A donor in a parabolic well and a perpendicular magnetic field

The confinement has ω_z = 1, and B = 1 lies along z. In effective atomic units and without spin, H = ½(p + A)² + ½z² − 1/r, with A = (−½y, ½x, 0). Enclose E, the lowest level with L_z = m = 0 and odd parity under z → −z, in the 3D continuum.

Bounds, including intermediate ones, are rounded outwards (lower ones down, upper ones up), and each ε up to which W ≥ 0 is proved is rounded down. Gaps and percentages come from the printed numbers.

In this sector H = H₀ − 1/r with H₀ = ½p² + 0.125ρ² + ½z², where ρ² = x² + y². Its transverse frequency is 0.5. Its spectrum in the sector starts at E₀ = 0.5 + 1.5·1 = 2.

Dropping the harmonic terms leaves the Coulomb level n = 2, so E ≥ −1/8. By the diamagnetic inequality in the half-space z > 0, 0.145(p + A)² − 1/r ≥ −0.125/0.29. The rest of H is at least 1.6189, so E ≥ 1.1878. Giving 0.16p² to the attraction puts its level n = 2 at −0.125/0.32. Then H₀ − 0.16p² starts at 2·√0.68 ≥ 1.6492. Together, E ≥ 1.2585. From above, the trial function r e^(−λr) with nℓ = 2p has ⟨H⟩ = 0.5λ² − 0.5λ + 2.625/λ², and λ = 1.7 gives E ≤ 1.5034.

To prove E ≥ ε, show that H − ε has no negative eigenvalue. For a share t of the kinetic energy, write H − ε = [t(p² + λ²)/2 − 1/r] + W. The bracket is diagonal in the Sturmians, which are Coulomb functions with the common exponent λ and ⟨1/r⟩ = 1. Its entries are tλn − 1, with n = radial nodes + ℓ + 1, so only the first few are negative. If W ≥ 0, then W ≥ WP(PWP)⁻¹PW for any projector P (Aronszajn), and with P on a few Sturmians that leaves a finite matrix. For one function φ, with w = ⟨s, Wφ⟩ on each Sturmian s, the determinant changes sign, so that one negative eigenvalue is lifted, if ⟨φ, Wφ⟩ + Σw²/(tλn − 1) < 0. Sturmians left out of a table have w = 0.

Take t = 0.2285, λ = 2 and ε = 1.298. Then H₀ − 0.11425p² starts at 2·√0.7715 ≥ 1.7567. That is at least ε + tλ²/2 = 1.755, so W ≥ 0. For the single Sturmian φ with nℓ = 2p,
  Wφ = [3.086/r − 3.298 + 0.125ρ² + ½z²]φ.
The table has each operator's element between s and φ at λ = 1. By scaling, w is their sum with the weights −3.298/2 = −1.649, 0.125/2³ = 0.015625 and 0.5/2³ = 0.0625, plus 3.086 for s = φ.
s (nℓ) | overlap | ρ² | z² | w | tλn − 1 | w²/(tλn − 1)
2p | 2 | 6 | 9 | 0.4443 | −0.086 | −2.295
3p | −1 | −9 | −27/2 | 0.6646 | 0.371 | 1.191
4p | 0 | 9√10/5 | 27√10/10 | 0.6226 | 0.828 | 0.4682
4f | 0 | −12√10/5 | 12√10/5 | 0.3558 | 0.828 | 0.1529
5p | 0 | −3√5/5 | −9√5/10 | −0.1467 | 1.285 | 0.01675
5f | 0 | 6√5/5 | −6√5/5 | −0.1258 | 1.285 | 0.01232
The last column and ⟨φ, Wφ⟩ = 0.4443 add up to −0.0095 < 0. That lifts the bracket's only negative entry, so E ≥ 1.298.

Now P takes all Sturmians with n ≤ N. The upper bound is Rayleigh–Ritz's in the same shells, with its own λ, and both are checked in interval arithmetic.
N | functions | λ | t | lower | upper | gap/binding | seconds, given λ
2 | 1 | 1.9 | 0.2434 | 1.300 | 1.51 | 0.30 | 0.02
3 | 2 | 2.6 | 0.1573 | 1.3037 | 1.393 | 0.13 | 0.01
4 | 4 | 2.1 | 0.2119 | 1.3081 | 1.329 | 0.030 | 0.01
6 | 9 | 2.1 | 0.2115 | 1.30931 | 1.3116 | 0.0033 | 0.02
8 | 16 | 2.5 | 0.1655 | 1.309693 | 1.30990 | 3.0e-4 | 0.02
11 | 30 | 4 | 0.07652 | 1.3097604 | 1.3097702 | 1.4e-5 | 0.03
15 | 56 | 4 | 0.076 | 1.309768086 | 1.309768155 | 1.0e-7 | 0.02
The binding energy obeys 0.690231845 ≤ E₀ − E ≤ 0.690231914, and relative gaps use its lower end. The earlier lower bounds fall short of the best upper one by 208% (free atom), 18% (diamagnetic inequality), 7.4% (shared kinetic energy) and 1.7% (one-function projection).

Keeping only the lowest angular momenta, at N = 11 and the same λ, with t searched afresh:
max ℓ | its weight in ψ at N = 15 (uncertified) | lower | upper
1 | 0.9654 | 1.3027 | 1.365
3 | 0.0335 | 1.30963 | 1.3129
5 | 0.0010 | 1.309754 | 1.30991
7 | 2.9e-5 | 1.3097599 | 1.3097749

At N = 11 and λ = 4, a small t leaves more Sturmians with tλn < 1, and a large t makes W ≥ 0 fail sooner:
t | 1/(tλ) | W ≥ 0 is proved up to ε = | lower
0.008 | 31.3 | 1.9279 | none found
0.02 | 12.5 | 1.8198 | none found
0.04 | 6.25 | 1.6395 | 1.309673
0.07652 | 3.27 | 1.30979 | 1.3097604
0.15 | 1.67 | 0.6439 | 0.643

The best Ritz function's moments (uncertified), with the first trial's in brackets, are ⟨1/r⟩ ≈ 0.740 (0.850), ⟨ρ²⟩ ≈ 1.45 (1.04) and ⟨z²⟩ ≈ 1.32 (1.56).

Other levels, bounded the same way:
sector | level | lower | upper | level − E ≥ | ≤
m = 0, even in z | 1 | −0.10429 | −0.10428 | −1.41406 | −1.41404
m = −1, even in z | 1 | 0.39258 | 0.39261 | −0.91719 | −0.91715
m = −1, odd in z | 1 | 1.49644 | 1.49647 | 0.18667 | 0.18671

The sector's lowest level of H + gρ² is concave in g, and its slope is the mean ⟨ρ²⟩. So the chords between lower bounds at ±g and E ≤ 1.309768155 enclose that mean.
g | lower at g | lower at −g | mean ≥ | ≤
0.04 | 1.364759499 | 1.248239799 | 1.37 | 1.54
0.004 | 1.315521335 | 1.303950811 | 1.438 | 1.455
0.0004 | 1.310346253 | 1.309189279 | 1.4452 | 1.4472
The magnetic moment is −dE/dB = −0.25⟨ρ²⟩, so it lies between −0.36180 and −0.36130.